Temple's bound with a proved gap for quinoxaline in the Hubbard model

The molecule is C₈H₆N₂, with the SMILES c1ccc2nccnc2c1. Its 10 heavy atoms, numbered in that order, have one π orbital each, and the 11 bonds are 1–2–…–10, 1–10 and 4–9. The Hamiltonian is H = −t Σ hᵢⱼ + Σ εᵢnᵢ + U Σ nᵢ↑nᵢ↓, where hᵢⱼ = Σσ (c†ᵢσ cⱼσ + h.c.) hops along a bond. Here t = 1 and U = 0.5, so energies are in units of t. The site energy εᵢ is −0.5 on nitrogens 5 and 8, and 0 elsewhere.

With 10 π electrons and total spin 0, this finite lattice model has 19,404 multiplets, with energies E₀ ≤ E₁ ≤ …. We bound E₀ from both sides, using only products of the Hamiltonian with vectors.

Bounds are rounded outwards: lower ones (including Temple's ρ) down, and upper ones (the mean energies) up. Differences and percentages come from the printed numbers.

Temple's inequality says that a state with mean energy m and variance σ² gives E₀ ≥ m − σ²/(ρ − m), provided that m < ρ ≤ E₁. It follows from ⟨(H − E₀)(H − ρ)⟩ ≥ 0. A Ritz value for E₁ is an upper bound, so it can't serve as ρ. But the repulsion is positive, so no level Eⱼ falls as U grows, with the site energies held fixed, and at U = 0 all are known. The Hückel levels are −2.4142, −1.6861, −1.5149, −1, −0.7642, 0.4142, 1, 1.1861, 1.5502 and 2.2288. Listing their occupations from the lowest up, the free singlets begin:

level | occupations | energy
E₀ | 22222 | −14.7588
E₁ | 222211 | −13.5804
E₂ | 222121 | −13.3446
E₃ | 2222101 | −12.9946
E₄ | 221221 | −12.8297
E₅ | 22221001 | −12.8085

The free E₁ gives ρ = −13.581, but at U = 0.5 the best trial state has m = −13.541657, which is above it. So start from E₄ ≥ −12.830 and raise U in steps, with the start and the steps planned from the numerical low spectrum up to the final U. Eⱼ ≥ x means that at most j levels lie below x, so finding i of them in a window under x leaves at most j − i below the window, there and at all larger U. Residuals verify each value to 10⁻⁴ (0.2 s in all, without the planning).

U | known | eigenvalues found below that | conclusion
0.05 | E₄ ≥ −12.830 | −12.8691 | E₃ ≥ −12.870
0.15 | E₃ ≥ −12.870 | −12.9561 | E₂ ≥ −12.957
0.2 | E₂ ≥ −12.957 | −13.0572 | E₁ ≥ −13.058

So ρ = −13.058 is valid at U = 0.5, whereas such a chain from E₂ or E₃ is estimated to end near −13.45 or −13.19. The trial states are Lanczos vectors grown from the free ground singlet, which has Σ⟨nᵢ↑nᵢ↓⟩ = 2×0.244 + 2×0.251 + 2×0.229 + 2×0.331 + 2×0.204 = 2.518, and so m ≈ −14.7588 + 0.5×2.518. The tridiagonal matrix begins with −13.50, −7.92, −7.11, −4.56, −4.42 on its diagonal and 0.46, 1.52, 2.81, 3.66 beside it. Lehmann's bound is Temple's for the vector of the same Krylov space that makes it highest. Widths are shares of the 0.0417 that m gains in all.

Lanczos steps | m ≥ E₀ | σ² | ρ − m | Temple | width | Lehmann | width
0 | −13.500 | 0.214 | 0.442 | −13.99 | 1175% | −13.99 | 1175%
1 | −13.53847 | 0.01564 | 0.48047 | −13.572 | 80% | −13.569 | 73%
2 | −13.541068 | 0.00340 | 0.483068 | −13.5482 | 17% | −13.5467 | 14%
3 | −13.5415 | 0.000774 | 0.4835 | −13.5432 | 4.1% | −13.5428 | 3.1%
4 | −13.541617 | 0.000245 | 0.483617 | −13.54213 | 1.2% | −13.54197 | 0.85%
6 | −13.54165439 | 0.000024 | 0.48365439 | −13.541705 | 0.12% | −13.541689 | 0.083%
8 | −13.541657 | 0.0000027 | 0.483657 | −13.541663 | 0.014% | −13.541661 | 0.0096%

Taking E₀ ≈ −13.541657, after no steps the upper bound is off by 0.042 and Temple's by 0.45. The inequality allows the admixed states to sit at ρ, 0.484 above E₀, while their typical excitation energy σ²/(m − E₀) is 0.214/0.042 ≈ 5.1. The numerical E₁ ≈ −12.296 in place of ρ would narrow Temple's last bracket by a factor of 2.58. Temple's last bound is −13.541663, and Lehmann's best gives −13.541661 ≤ E₀ ≤ −13.541657. This singlet is nondegenerate, with the next at least 0.483657 higher.